4 spin-polarized fermions with Coulomb, linear and harmonic forces in 2D

In the 2D continuum (ħ = 1), 4 spin-polarized fermions have H = Σ pᵢ²/2 + Σ (−1/rᵢⱼ + rᵢⱼ + rᵢⱼ²), with 6 pairs. Bound the lowest energy E at zero total momentum.

Final and intermediate bounds are rounded outwards (lower ones down, upper ones up), with their coefficients rounded in the safe direction. Gaps come from the printed numbers.

1. Hall and Post's identity. At zero total momentum Σ pᵢ² = Σ (pᵢ − pⱼ)²/4, so H is 1/2 of a sum over pairs of h = −∇² − 2/r + 2r + 2r². All 6 pairs are odd in r.

2. A Coulomb envelope. Positive powers of r are convex in 1/r, so they lie above their tangents, and −∇² − g/r ≥ −g²/(2ℓ + 1)² at angular momentum ℓ.
Touching at r = 0.8, h ≥ −∇² + 7.04 − 5.328/r ≥ 7.04 − 5.328²/9 ≥ 3.885 for odd pairs.
So E ≥ 3·3.885 ≥ 11.65.

3. Local energies. If φu > 0 and Q = r(h − ε)(φu)/φ ≥ 0, then h ≥ ε at that angular momentum, by Barta's inequality. The polynomial u is the series solution of Q = 0, cut off and rounded down.
Odd pairs are lowest at ℓ = 1.
ε = 5.19, φ = r·exp(−1.4r − 0.56r²): Q = −ru″ − (3 − 2.8r − 2.24r²)u′ + (2.2 − 2.67r − 1.136r² + 0.7456r³)u.
Then u = 1 + 0.733r gives Q ≥ 0.001 + 0.995r − 1.452r² − 0.08709r³ + 0.5465r⁴ ≥ r(r − 0.9958)²(1.0013 + 0.5465r), term by term.
ε = 5.26, φ = r·exp(−1.7r − 0.56r²): Q = −ru″ − (3 − 3.4r − 2.24r²)u′ + (3.1 − 3.67r − 1.808r² + 0.7456r³)u.
Then u = 1 + 1.03r + 0.378r² gives Q ≥ 0.01 + 0.001r + 0.4613r² − 0.8105r³ + 0.08454r⁴ + 0.2818r⁵ ≥ r²(r − 0.885)²(0.5833 + 0.2818r), term by term.
ε = 5.289, φ = r·exp(−2r − 0.56r²): Q = −ru″ − (3 − 4r − 2.24r²)u′ + (4 − 4.809r − 2.48r² + 0.7456r³)u.
Then u = 1 + 1.333r + 0.7318r² + 0.1918r³ gives Q ≥ 0.001 + 0.0006r + 0.000123r² + 0.26779r³ − 0.45445r⁴ + 0.069966r⁵ + 0.14300r⁶ ≥ r³(r − 0.8790)²(0.32136 + 0.14300r), term by term.
The first polynomial gives E ≥ 3·5.19 = 15.57, and the last E ≥ 3·5.289 ≥ 15.86.

4. A trial state. Fill the unit oscillator's orbitals, labelled by right and left circular quanta: (0,0) (1,0) (0,1) (1,1) for all spins parallel. The pair distribution follows from the form factors ⟨a|e^(ik·r)|b⟩, quoted without e^(−x/2), where x = k²/2. Each mode contributes the Laguerre polynomial Lₙ(y) on the diagonal, and the squared modulus (m!/n!)y^(n−m)[Lₘ^(n−m)(y)]² between m < n quanta, with y = x/2. The squared form factors between different orbitals are x/2 for (0,0)(1,0), (0,0)(0,1); x²/4 for (0,0)(1,1), (1,0)(0,1); x/2 − x²/2 + x³/8 for (1,0)(1,1), (0,1)(1,1).
The diagonal form factors sum to 4 − 2x + x²/4, whose square is 16 − 16x + 6x² − x³ + x⁴/16.
Exchange removes the sum of all squared moduli, 4 + x² + x⁴/16.
Halving the rest, Σ⟨e^(ik·rᵢⱼ)⟩ = (6 − 8x + 5x²/2 − x³/2)e^(−x). By Fourier transformation, xʲe^(−x) adds to ⟨rˢ⟩ the Gaussian's value times (−s/2)(1 − s/2)…(j − 1 − s/2).
In Σ⟨1/rᵢⱼ⟩ the powers of x count as 1, 1/2, 3/4, 15/8 times √(π/2), which gives (6 − 4 + 15/8 − 15/16)·√(π/2) ≥ 3.6816.
In Σ⟨rᵢⱼ⟩ the powers of x count as 1, −1/2, −1/4, −3/8 times √(π/2), which gives (6 + 4 − 5/8 + 3/16)·√(π/2) ≤ 11.985.
In Σ⟨rᵢⱼ²⟩ the powers of x count as 1, −1, 0, 0 times 2, which gives (6 + 8)·2 = 28.
No particle can lose a quantum, so the centre of mass is in its ground state, and the relative motion has the oscillator energy 4 + 3 = 7, half of it kinetic.

5. The upper bound. Stretching that state by t gives ⟨H⟩ ≤ 7/(2t²) − 3.6816/t + 11.985t + 28t². At t = 0.5, E ≤ 19.63.

Result: 15.86 ≤ E ≤ 19.63. Relative to the trial state's kinetic energy, (7/2)/0.5² = 14.0, the gaps are 57.0% (Coulomb envelope), 29.0% (first polynomial) and 26.9% (last polynomial). The pair's numerical solution, which guided each ε, would give 15.95 (uncertified).

Second case. 4 spin-polarized fermions have H = Σ pᵢ²/2 + Σ (−2/rᵢⱼ + rᵢⱼ + rᵢⱼ²/4), with 6 pairs.

1. Hall and Post's identity. At zero total momentum Σ pᵢ² = Σ (pᵢ − pⱼ)²/4, so H is 1/2 of a sum over pairs of h = −∇² − 4/r + 2r + r²/2. All 6 pairs are odd in r.

2. A Coulomb envelope.
Touching at r = 0.8, h ≥ −∇² + 4.16 − 5.792/r ≥ 4.16 − 5.792²/9 ≥ 0.432 for odd pairs.
So E ≥ 3·0.432 ≥ 1.29.

3. Local energies.
Odd pairs are lowest at ℓ = 1.
ε = 1.09, φ = r·exp(−1.8r − 0.28r²): Q = −ru″ − (3 − 3.6r − 1.12r²)u′ + (1.4 − 2.09r − 0.016r² + 0.1864r³)u.
Then u = 1 + 0.466r gives Q ≥ 0.002 + 0.24r − 0.4681r² + 0.1789r³ + 0.08686r⁴ ≥ r(r − 0.820)²(0.3213 + 0.08686r), term by term.
Hence E ≥ 3·1.09 = 3.27.

4. A trial state. As in the last case.

5. The upper bound. Stretching that state by t gives ⟨H⟩ ≤ 7/(2t²) − 7.3632/t + 11.985t + 7t². At t = 0.54, E ≤ 6.89.

Result: 3.27 ≤ E ≤ 6.89. Relative to the trial state's kinetic energy, (7/2)/0.54² ≈ 12.0, the gaps are 46.7% (Coulomb envelope) and 30.2% (last polynomial). The pair's numerical solution would give 3.47 (uncertified).

Third case. 4 spin-polarized fermions have H = Σ pᵢ²/2 + Σ (1/rᵢⱼ + 2rᵢⱼ + rᵢⱼ²/2), with 6 pairs.

1. Hall and Post's identity. At zero total momentum Σ pᵢ² = Σ (pᵢ − pⱼ)²/4, so H is 1/2 of a sum over pairs of h = −∇² + 2/r + 4r + r². All 6 pairs are odd in r.

2. A Coulomb envelope.
Touching at r = 1.03, h ≥ −∇² + 11.4227 − 4.429054/r ≥ 11.4227 − 4.429054²/9 ≥ 9.2430 for odd pairs.
So E ≥ 3·9.2430 = 27.729.

3. Local energies.
Odd pairs are lowest at ℓ = 1.
ε = 10.4, φ = r·exp(−1.2r − 0.4r²): Q = −ru″ − (3 − 2.4r − 1.6r²)u′ + (5.6 − 8.64r + 2.08r² + 0.36r³)u.
Then u = 1 + 1.86r gives Q ≥ 0.02 + 6.24r − 11.02r² + 4.228r³ + 0.6696r⁴ ≥ r(r − 1.05)²(5.634 + 0.6696r), term by term.
ε = 10.64, φ = r·exp(−1.7r − 0.4r²): Q = −ru″ − (3 − 3.4r − 1.6r²)u′ + (7.1 − 10.33r + 1.28r² + 0.36r³)u.
Then u = 1 + 2.366r + 1.814r² gives Q ≥ 0.002 + 0.001r + 5.8394r² − 9.5454r³ + 3.1736r⁴ + 0.65304r⁵ ≥ r²(r − 1.12)²(4.636 + 0.65304r), term by term.
ε = 10.73, φ = r·exp(−2.1r − 0.4r²): Q = −ru″ − (3 − 4.2r − 1.6r²)u′ + (8.3 − 11.94r + 0.64r² + 0.36r³)u.
Then u = 1 + 2.766r + 2.829r² + 1.285r³ gives Q ≥ 0.002 + 0.003r + 0.00886r² + 4.2612r³ − 6.3686r⁴ + 1.8408r⁵ + 0.4626r⁶ ≥ r³(r − 1.2)²(2.95 + 0.4626r), term by term.
ε = 10.76, φ = r·exp(−2.4r − 0.4r²): Q = −ru″ − (3 − 4.8r − 1.6r²)u′ + (9.2 − 13.32r + 0.16r² + 0.36r³)u.
Then u = 1 + 3.06r + 3.69r² + 2.24r³ + 0.682r⁴ gives Q ≥ 0.02 + 0.0688r² + 0.0028r³ + 1.976r⁴ − 3.033r⁵ + 0.9155r⁶ + 0.2455r⁷ ≥ r⁴(r − 1.14)²(1.475 + 0.2455r), term by term.
The first polynomial gives E ≥ 3·10.4 = 31.2, and the last E ≥ 3·10.76 = 32.28.

4. A trial state. Fill the unit oscillator's orbitals, labelled by right and left circular quanta: (0,0) (1,0) (0,1) (1,1) for all spins parallel. The squared form factors between different orbitals are x/2 for (0,0)(1,0), (0,0)(0,1); x²/4 for (0,0)(1,1), (1,0)(0,1); x/2 − x²/2 + x³/8 for (1,0)(1,1), (0,1)(1,1).
The diagonal form factors sum to 4 − 2x + x²/4, whose square is 16 − 16x + 6x² − x³ + x⁴/16.
Exchange removes the sum of all squared moduli, 4 + x² + x⁴/16.
Halving the rest, Σ⟨e^(ik·rᵢⱼ)⟩ = (6 − 8x + 5x²/2 − x³/2)e^(−x).
In Σ⟨1/rᵢⱼ⟩ the powers of x count as 1, 1/2, 3/4, 15/8 times √(π/2), which gives (6 − 4 + 15/8 − 15/16)·√(π/2) ≤ 3.6817.
In Σ⟨rᵢⱼ⟩ the powers of x count as 1, −1/2, −1/4, −3/8 times √(π/2), which gives (6 + 4 − 5/8 + 3/16)·√(π/2) ≤ 11.985.
In Σ⟨rᵢⱼ²⟩ the powers of x count as 1, −1, 0, 0 times 2, which gives (6 + 8)·2 = 28.
No particle can lose a quantum, so the centre of mass is in its ground state, and the relative motion has the oscillator energy 4 + 3 = 7, half of it kinetic.

5. The upper bound. Stretching that state by t gives ⟨H⟩ ≤ 7/(2t²) + 3.6817/t + 23.97t + 14t². At t = 0.61, E ≤ 35.273.

Result: 32.28 ≤ E ≤ 35.273. Relative to the trial state's kinetic energy, (7/2)/0.61² ≈ 9.41, the gaps are 80.2% (Coulomb envelope), 43.3% (first polynomial) and 31.8% (last polynomial). The pair's numerical solution would give 32.429 (uncertified).